Density-matrix bounds for HAlOH as it twists about Al–O, (5e, 5o)

The model geometry is planar Cs, with these bond lengths in Å: Al–O 1.71; O–H1 0.96; Al–H2 1.61. Angles: H1–O–Al 125°, H2–Al–O 115°. Dihedral: H1–O–Al–H2 180°. From there the two halves turn rigidly about Al–O, until the dihedral H1–O–Al–H2 is θ = 0°, 30°, 60°, 90°, 120°, 150° and 180°. At each point H is the Coulomb Hamiltonian of 5 electrons in the 5 natural orbitals of a doublet CASSCF/cc-pVDZ solution, with 9 inner orbitals kept full. This finite model is defined by its integrals in double precision, and its lower bounds say nothing about the continuum.

Orbitals at 180° (main atomic weights; outer means beyond the valence shells):
1: σ(Al–O); O 2p 77%, Al 3p 9%
2: O 2pπ
3: on Al; Al 3p 50%, Al 3s 39%
4, 5: partly outer O p

E(θ) is H's lowest doublet eigenvalue, in millihartree (mEh) from −317.954 hartree. The correlation energy will mean its depth below Φ, the high-spin determinant of these orbitals with most weight in that state. How do the lower bounds hold up along this path, and what do they prove about its shape?

Energy bounds are rounded outwards (lower ones down, upper ones up). The gaps and percentages that follow come from the printed numbers.

⟨H⟩ is linear in the one- and two-electron density matrices (the moments), so its minimum under conditions that every state obeys is a lower bound, here certified in interval arithmetic. The minimizing moments are called the optimum. With annihilators a, occupations n = a†a and their total N, ⟨B†B⟩ ≥ 0 for any linear combination B of monomials aa (D), a†a† (Q) or a†a (G). For aaa (T1) or a†aa (T2), the three-electron terms cancel in ⟨B†B + BB†⟩ ≥ 0. With S_z = S = 1/2, the sum rules are ⟨X(N↑ − 3)⟩ = ⟨X(N↓ − 2)⟩ = ⟨XS₊⟩ = 0 for X = 1 or a†a.

Full CI gives the trial state Ψ, which is numerically exact, so the gaps below are the lower bounds' own slack.
θ | natural occupations | weight of Φ | correlation energy | E ≤
0° | 1.98 1.98 1.00 0.02 0.02 | 0.98 | 49.0 | −49.042
30° | 1.98 1.98 1.00 0.02 0.02 | 0.98 | 48.7 | −47.450
60° | 1.98 1.98 1.00 0.02 0.02 | 0.98 | 48.0 | −43.997
90° | 1.98 1.98 1.00 0.02 0.02 | 0.98 | 47.6 | −42.177
120° | 1.98 1.98 1.00 0.02 0.02 | 0.98 | 48.5 | −44.527
150° | 1.98 1.98 1.00 0.02 0.02 | 0.98 | 49.5 | −48.449
180° | 1.98 1.98 1.00 0.02 0.02 | 0.98 | 49.9 | −50.258

Lower bounds, with each gap as a share of the correlation energy:
θ | DQ | DQG | DQG+T1 | DQG+T1+T2
0° | −162.6 (232%) | −49.742 (1.4%) | −49.474 (0.88%) | −49.150 (0.22%)
30° | −160.3 (232%) | −48.134 (1.4%) | −47.874 (0.87%) | −47.553 (0.21%)
60° | −155.3 (232%) | −44.639 (1.3%) | −44.401 (0.84%) | −44.082 (0.18%)
90° | −152.6 (232%) | −42.800 (1.3%) | −42.570 (0.83%) | −42.242 (0.14%)
120° | −156.8 (231%) | −45.207 (1.4%) | −44.938 (0.85%) | −44.599 (0.15%)
150° | −163.2 (232%) | −49.184 (1.5%) | −48.884 (0.88%) | −48.529 (0.16%)
180° | −166.0 (232%) | −51.014 (1.5%) | −50.704 (0.89%) | −50.340 (0.16%)
mean seconds | 0.1 | 0.3 | 0.5 | 2.4

Next is the DQG optimum, uncertified. An eigenvalue is the least value of a condition's mean square over B with coefficients of norm 1 (– if above −10⁻⁵).
θ | DQG gap | largest difference from Ψ's occupations | T1 eigenvalue | T2 eigenvalue | gap closed by T1
0° | 0.700 | 0.0009 | −0.00050 | −0.00088 | 38%
30° | 0.684 | 0.0009 | −0.00051 | −0.00088 | 38%
60° | 0.642 | 0.0008 | −0.00049 | −0.00081 | 37%
90° | 0.623 | 0.0008 | −0.00041 | −0.00067 | 37%
120° | 0.680 | 0.0008 | −0.00043 | −0.00074 | 40%
150° | 0.735 | 0.0009 | −0.00047 | −0.00079 | 41%
180° | 0.756 | 0.0010 | −0.00048 | −0.00081 | 41%

At 90°, Ψ has the leading weights |22100⟩ 0.980, |11111⟩ 0.0065, |20120⟩ 0.0050 (digits are occupations of that point's natural orbitals, in order). The DQG optimum violates T2, for example on orbitals 1 [O 2p], 2 [σ(Al–O)], 4 [partly outer O p] and 5 [outer O p]. Take B₁ = a†₁↓a₄↑a₁↑, B₂ = a†₄↓a₅↑a₄↑ and B₃ = a†₂↓a₅↑a₁↑ (braces are anticommutators).
rounded mean of | Ψ | DQG
{B₁†, B₁} = n₁↑(1−n₁↓)n₄↑ + (1−n₁↑)n₁↓(1−n₄↑) = n₁↓ − n₁↑n₁↓ + n₁↑n₄↑ − n₁↓n₄↑ | 0.00486 | 0.00518
{B₂†, B₂} = n₄↑(1−n₄↓)n₅↑ + (1−n₄↑)n₄↓(1−n₅↑) | 0.00276 | 0.00273
{B₃†, B₃} = n₁↑(1−n₂↓)n₅↑ + (1−n₁↑)n₂↓(1−n₅↑) | 0.00083 | 0.00057
{B₁†, B₂} = −[n₄↑ + (1−n₄↑)]a†₁↑a†₄↓a₅↑a₁↓ = −a†₁↑a†₄↓a₅↑a₁↓ | −0.00112 | −0.00119
{B₁†, B₃} = −[n₁↑ + (1−n₁↑)]a†₂↓a†₄↑a₅↑a₁↓ = −a†₂↓a†₄↑a₅↑a₁↓ | −0.00092 | −0.00088
{B₂†, B₃} = [n₅↑ + (1−n₅↑)]a†₂↓a†₄↑a₄↓a₁↑ = a†₂↓a†₄↑a₄↓a₁↑ | −0.00097 | −0.00099
For B = B₁ + 2B₂ + 4B₃, the last column gives ⟨B†B + BB†⟩ = 0.00518 + 4×0.00273 + 16×0.00057 − 4×0.00119 − 8×0.00088 − 16×0.00099 = −0.00242, against 0.00182 in Ψ. Alone, this 3×3 block, the better of two tried, gives E ≥ −42.798, closing 0.3% of the gap.

At 180°, where the DQG gap is largest in mEh, Ψ has the leading weights |22100⟩ 0.979, |11111⟩ 0.0078, |20120⟩ 0.0060. The DQG optimum violates T2, for example on orbitals 1 [σ(Al–O)], 2 [O 2pπ] and 4, 5 [partly outer O p]. Take B₁ = a†₂↓a₅↑a₂↑ and B₂ = a†₁↓a₄↑a₂↑.
rounded mean of | Ψ | DQG
{B₁†, B₁} = n₂↑(1−n₂↓)n₅↑ + (1−n₂↑)n₂↓(1−n₅↑) = n₂↓ − n₂↑n₂↓ + n₂↑n₅↑ − n₂↓n₅↑ | 0.00581 | 0.00646
{B₂†, B₂} = (1−n₁↓)n₂↑n₄↑ + n₁↓(1−n₂↑)(1−n₄↑) | 0.00027 | −0.00001
{B₁†, B₂} = −[n₂↑ + (1−n₂↑)]a†₁↓a†₅↑a₄↑a₂↓ = −a†₁↓a†₅↑a₄↑a₂↓ | 0.00120 | 0.00135
The last column's −0.00001 for B₂ is already impossible, and the cross term makes it worse. For B = B₁ − 3B₂, ⟨B†B + BB†⟩ = 0.00646 − 9×0.00001 − 6×0.00135 = −0.00173, against 0.00104 in Ψ. Alone, this 2×2 block gives E ≥ −51.001, closing 1.7% of the gap.

That optimum also violates T1, for example on orbitals 1 [σ(Al–O)], 2 [O 2pπ] and 4, 5 [partly outer O p]. Take B₁ = a₅↑a₂↓a₁↓ and B₂ = a₄↓a₂↓a₂↑.
rounded mean of | Ψ | DQG
{B₁†, B₁} = n₁↓n₂↓n₅↑ + (1−n₁↓)(1−n₂↓)(1−n₅↑) = 1 − n₁↓ − n₂↓ − n₅↑ + n₁↓n₂↓ + n₁↓n₅↑ + n₂↓n₅↑ | 0.00306 | 0.00292
{B₂†, B₂} = n₂↑n₂↓n₄↓ + (1−n₂↑)(1−n₂↓)(1−n₄↓) | 0.00027 | −0.00005
{B₁†, B₂} = [n₂↓ + (1−n₂↓)]a†₁↓a†₅↑a₄↓a₂↑ = a†₁↓a†₅↑a₄↓a₂↑ | 0.00084 | 0.00091
The last column's −0.00005 for B₂ is already impossible, and the cross term makes it worse. For B = B₁ − 3B₂, ⟨B†B + BB†⟩ = 0.00292 − 9×0.00005 − 6×0.00091 = −0.00299, against 0.00045 in Ψ. Alone, this 2×2 block gives E ≥ −51.004, closing 1.3% of the gap.

One point's lower bound and another's upper bound enclose E(90°) − E(180°), which the trial energies put at 8.081.
conditions | at least | at most | width over that
DQG | −42.800 − (−50.258) = 7.458 | −42.177 − (−51.014) = 8.837 | 17%
DQG+T1 | −42.570 − (−50.258) = 7.688 | −42.177 − (−50.704) = 8.527 | 10%
DQG+T1+T2 | −42.242 − (−50.258) = 8.016 | −42.177 − (−50.340) = 8.163 | 1.8%
DQG proves that 180° is the lowest of these points in this orbital space, whereas DQ cannot rule out 0°, 30°, 60°, 90°, 120° or 150°.